A rational local energy for a three-term power-law potential on the half-line

(a) A particle on the half-line x > 0, with ψ(0) = 0, has H = −d²/dx² + V with V = x³/4 − x/4 − 4/x (ħ²/2m = 1). E₀ is its lowest energy. Bound E₀ by Barta's inequality, with a polynomial factor in the positive function, and by a trial state.
(b) As in (a), with V = x³/4 − x − 4/x.
(c) As in (a), with V = x³/4 − 4x − 4/x.

Bounds are rounded outwards (lower ones down, upper ones up). Gaps and percentages come from the rounded numbers as printed.

(a) Writing ψ = xf(x) makes f a radial function in 3 dimensions, with ∇²f = f″ + 2f′/x and weight x².

If f > 0 and U = Hf/f, the energy of any gf is ∫f²(g′² + Ug²) with the same weight, so E₀ ≥ inf U.

Take f = φ = e^(−2x). Then
  f′/φ = −2
  ∇²f/φ = 4 − 4/x
  U = x³/4 − x/4 − 4
  U + 295/72 = x³/4 − x/4 + 7/72 = (x − 3/5)²(x/4 + 12/55) + (9/110)(x − 43/90)² ≥ 0
so E₀ ≥ −295/72 > −4.098.

Take f = (1 + 31x/40 + 3x²/8)φ with φ = e^(−14x/5). Then
  f′/φ = −21x²/20 − 71x/50 − 81/40
  ∇²f/φ = 147x²/50 − 28x/125 + 141/100 − 81/(20x)
  U = (3x⁵/32 + 31x⁴/160 + 5x³/32 − 2507x²/800 − 763x/500 − 451/100 + 1/(20x))/(1 + 31x/40 + 3x²/8)
  x(15x² + 31x + 40)(U + 101/25) = 15x⁶/4 + 31x⁵/4 + 25x⁴/4 − 259x³/4 + 321x²/5 − 94x/5 + 2 = (x − 1)²[(1369/50)(x − 10/37)² + 15x⁴/4 + 61x³/4 + 261x²/50] + 2x⁴/5 ≥ 0
so E₀ ≥ −101/25 = −4.04.

Upper bound. The mean energy of any trial state is at least E₀. The state f = e^(−ax) has ⟨xⁿ⁺¹⟩/⟨xⁿ⟩ = (n + 3)/(2a), and kinetic energy a². So ⟨H⟩ = a² + 15/(8a³) − 3/(8a) − 4a, which has a minimum near a = 2.10, and a = 13/6 gives E₀ ≤ 169/36 + 405/2197 − 9/52 − 26/3 < −3.960.

A more flexible state does better. Take f = (1 + 5x/8)φ with φ = e^(−5x/2), so that f′/φ = −25x/16 − 15/8. Averaging over the normalized φ², ⟨xⁿ⁺¹⟩/⟨xⁿ⟩ = (n + 3)/5, so ⟨1/x⟩ = 5/2, ⟨x⟩ = 3/5, ⟨x²⟩ = 12/25, ⟨x³⟩ = 12/25, ⟨x⁴⟩ = 72/125 and ⟨x⁵⟩ = 504/625. Then
  norm = ⟨25x²/64 + 5x/4 + 1⟩ = 3/16 + 3/4 + 1 = 31/16
  kinetic = ⟨625x²/256 + 375x/64 + 225/64⟩ = 75/64 + 225/64 + 225/64 = 525/64
  potential = ⟨25x⁵/256 + 5x⁴/16 + 39x³/256 − 5x²/16 − 29x/16 − 5 − 4/x⟩ = 63/800 + 9/50 + 117/1600 − 3/20 − 87/80 − 5 − 10 = −25449/1600
and E₀ ≤ (525/64 − 25449/1600)/(31/16) = −3081/775 < −3.975.

So −4.040 ≤ E₀ ≤ −3.975, a gap of 1.5% of the kinetic energy (4.34). Numerically (uncertified) E₀ ≈ −3.9816. On the same scale the lower bounds −4.098 and −4.040 miss it by 2.7% and 1.3%, and the upper bounds −3.960 and −3.975 by 0.50% and 0.15%.

(b) Take f = φ = e^(−2x). Then
  f′/φ = −2
  ∇²f/φ = 4 − 4/x
  U = x³/4 − x − 4
  U + 43/9 = x³/4 − x + 7/9 = (x − 7/6)²(x/4 + 383/672) + (3/224)(x − 7/18)² ≥ 0
so E₀ ≥ −43/9 > −4.778.

Take f = (1 + 7x/15 + 4x²/15)φ with φ = e^(−5x/2). Then
  f′/φ = −2x²/3 − 19x/30 − 61/30
  ∇²f/φ = 5x²/3 − 13x/12 + 191/60 − 61/(15x)
  U = (x⁵/15 + 7x⁴/60 − x³/60 − 32x²/15 − 59x/60 − 101/20 + 1/(15x))/(1 + 7x/15 + 4x²/15)
  x(4x² + 7x + 15)(U + 55/12) = x⁶ + 7x⁵/4 − x⁴/4 − 41x³/3 + 52x²/3 − 7x + 1 = (x − 1)²[(25/4)(x − 2/5)² + x⁴ + 15x³/4] + x³/12 + x²/12 ≥ 0
so E₀ ≥ −55/12 > −4.584.

Upper bound. The state f = e^(−ax) has ⟨xⁿ⁺¹⟩/⟨xⁿ⟩ = (n + 3)/(2a), and kinetic energy a². So ⟨H⟩ = a² + 15/(8a³) − 3/(2a) − 4a, which has a minimum near a = 1.99, and a = 2 gives E₀ ≤ 4 + 15/64 − 3/4 − 8 = −289/64 < −4.515.

So −4.584 ≤ E₀ ≤ −4.515, a gap of 1.8% of the kinetic energy (3.90). Numerically (uncertified) E₀ ≈ −4.5255. On the same scale the lower bounds −4.778 and −4.584 miss it by 6.5% and 1.5%, and the upper by 0.27%.

(c) Take f = φ = e^(−2x). Then
  f′/φ = −2
  ∇²f/φ = 4 − 4/x
  U = x³/4 − 4x − 4
  U + 41/4 = x³/4 − 4x + 25/4 = (1/4)x(x − 2)² + (x − 5/2)² ≥ 0
so E₀ ≥ −41/4 = −10.25.

Take f = (1 − 5x/8 + x²/2)φ with φ = e^(−11x/8). It is positive, as x²/2 − 5x/8 + 1 = (1/2)(x − 5/8)² + 103/128. Then
  f′/φ = −11x²/16 + 119x/64 − 2
  ∇²f/φ = 121x²/128 − 2717x/512 + 533/64 − 4/x
  U = (x⁵/8 − 5x⁴/32 − 7x³/4 + 199x²/128 − 355x/512 − 373/64)/(1 − 5x/8 + x²/2)
  (4x² − 5x + 8)(U + 31/4) = x⁵ − 5x⁴/4 − 14x³ + 695x²/16 − 2835x/64 + 123/8 = (x − 2)²[(x − 1)²(x + 7/4) + 3(x − 3/4)²] + (x − 163/128)² + 55/16384 ≥ 0
so E₀ ≥ −31/4 = −7.75.

Upper bound. The state f = e^(−ax) has ⟨xⁿ⁺¹⟩/⟨xⁿ⟩ = (n + 3)/(2a), and kinetic energy a². So ⟨H⟩ = a² + 15/(8a³) − 6/a − 4a, which has a minimum near a = 1.24, and a = 4/3 gives E₀ ≤ 16/9 + 405/512 − 9/2 − 16/3 = −33475/4608 < −7.26.

So −7.75 ≤ E₀ ≤ −7.26, a gap of 39% of the kinetic energy (1.26). Numerically (uncertified) E₀ ≈ −7.416. On the same scale the lower bounds −10.25 and −7.75 miss it by 225% and 27%, and the upper by 12%.